Bounds on the charge gap of a C₁₀H₁₀ non-Kekulé diradical with one hexagon in the Pariser–Parr–Pople model

The molecule is C₁₀H₁₀, with the SMILES [CH2]c1cc([CH2])cc(C=C)c1. Its 10 carbons, numbered in that order, have one π orbital each, and the 10 bonds are 1–2–3–4–5, 6–7–8–9, 2–10, 4–6 and 7–10. The Hamiltonian is H = −t Σ hᵢⱼ + U Σ nᵢ↑nᵢ↓ + Σ Vᵢⱼ(nᵢ − 1)(nⱼ − 1), where hᵢⱼ = Σσ (c†ᵢσ cⱼσ + h.c.) hops along a bond. Here t = 2.4 eV and U = 11.26 eV. The geometry is idealized as flat, with bonds of 1.4 Å, regular rings, radial bonds from the rings and 120° angles in the chains; 10–7–8–9 is trans. The last sum has each pair of atoms once. At r Å apart, Vᵢⱼ is Ohno's form U/√(1 + (Ur/14.4)²) rounded to 0.01 eV, which at the shortest distances gives 7.59 eV at 1.40 Å, 5.25 eV at 2.425 Å and 4.68 eV at 2.80 Å.

E(N) is the lowest energy of this finite lattice model with N π electrons and any spin. We bound Δ = E(11) + E(9) − 2E(10), the model's ionization energy less its electron affinity.

Bounds are rounded outwards (lower ones down, upper ones up). Differences and percentages come from the printed numbers.

The Hückel levels are ±5.4126, ±3.7397, ±3.3941, ±1.6729 and 0 (twice) eV, so 10 free electrons leave an open shell, with two in the two orbitals at 0 eV. The interaction alone is least for occupations such as 1111111110, 1111111111 and 2111111111, with 9, 10 and 11 electrons. The graph is bipartite, so particle–hole symmetry gives E(11) = E(9) + 11.26 eV.

energy | N = 9 | N = 10 | N = 11 | second difference
free electrons | −28.4386 | −28.4386 | −28.4386 | 0.0000
least interaction energy | 0 | 0 | 11.26 | 11.26
best determinant found (upper bounds) | −21.271 | −19.416 | −10.011 | 7.550
Lanczos vector (upper bounds) | −22.585 | −20.477 | −11.325 | 7.044

The Lanczos vectors have spins 1/2, 1 and 1/2. To prove Δ > 0, lower bounds on E(9) and E(11) must add up to more than 2×(−20.477) = −40.954 eV. For each N we minimize ⟨H⟩ over moments for which ⟨A†B⟩ is a positive semidefinite matrix and ⟨A†(Σnᵢ − N)⟩ = 0, and verify the dual solution in interval arithmetic. For N = 9 and 11 every multiplet has a member with total Sᶻ = ½, so that is fixed too. Rung 0 draws A and B from 1, cᵢσ, nᵢ, nᵢ↑nᵢ↓, cᵢ↑cᵢ↓ and the spins Sᵢ, and each later rung adds a family, all together with adjoints, spin-rotated images and i ↔ j.

rung | added | most moments | seconds | E(9) ≥ | E(10) ≥ | E(11) ≥ | Δ ≥ | Δ ≤
0 | – | 615 | 0.8 | −29.722 | −28.439 | −18.462 | −7.230 | 22.968
1 | nᵢ↓cᵢ↑ on the 10 atoms | 885 | 1.3 | −26.790 | −24.386 | −15.530 | −1.366 | 14.862
2 | c†ᵢσ cⱼσ′ and cᵢσ cⱼσ′ on the 10 bonds | 2365 | 19 | −24.336 | −22.013 | −13.076 | 3.542 | 10.116
3 | Sᶻᵢcⱼ↑ + S⁻ᵢcⱼ↓ on the 10 bonds | 3261 | 32 | −23.835 | −21.385 | −12.575 | 4.544 | 8.860

Rung 2 is the first to prove Δ > 0. By the last, 10 electrons are favoured over both 9 and 11 for every chemical potential between −20.477 + 23.835 = 3.358 and −12.575 + 20.477 = 7.902 eV. The last brackets on the three energies are 1.250, 0.908 and 1.250 eV wide, which makes that on Δ 4.316 eV wide, or 61% of the trial states' |Δ|.

Rung 2 gives these bounds when it is told less about the sector.

rung 2 with | E(9) ≥ | E(10) ≥ | E(11) ≥ | Δ ≥ | Δ ≤
no condition on Sᶻ | −24.537 | −22.013 | −13.277 | 3.140 | 10.116
only ⟨Σnᵢ⟩ = N | −24.537 | −22.013 | −13.277 | 3.140 | 10.116

These are some of the last rung's uncertified moments, with the trial states' in brackets.

moment | N = 9 | N = 10 | N = 11
⟨n₁⟩ | 0.796 (0.760) | 1.000 (1.000) | 1.204 (1.240)
⟨n₂⟩ | 0.999 (1.022) | 1.000 (1.000) | 1.001 (0.978)
⟨n₃⟩ | 0.880 (0.968) | 1.000 (1.000) | 1.120 (1.032)
⟨n₄⟩ | 0.998 (1.020) | 1.000 (1.000) | 1.002 (0.980)
⟨n₅⟩ | 0.800 (0.762) | 1.000 (1.000) | 1.200 (1.238)
⟨n₆⟩ | 0.871 (0.789) | 1.000 (1.000) | 1.129 (1.211)
⟨n₇⟩ | 0.959 (0.980) | 1.000 (1.000) | 1.041 (1.020)
Σ⟨nᵢ↑nᵢ↓⟩ | 1.333 (1.451) | 1.667 (1.675) | 2.333 (2.451)

For the plain Hubbard model on the same graph, in units of t, rung 2 gives:

model | E(9) | E(10) | E(11) | Δ ≥ | trial Δ | Δ ≤
Hubbard, U = 1t | [−10.261, −10.060] | [−10.046, −9.759] | [−9.261, −9.060] | −0.004 | 0.398 | 0.972
Hubbard, U = 2t | [−9.141, −8.632] | [−8.591, −8.024] | [−7.141, −6.632] | −0.234 | 0.784 | 1.918
Hubbard, U = 4t | [−7.623, −6.674] | [−6.455, −5.536] | [−3.623, −2.674] | −0.174 | 1.724 | 3.562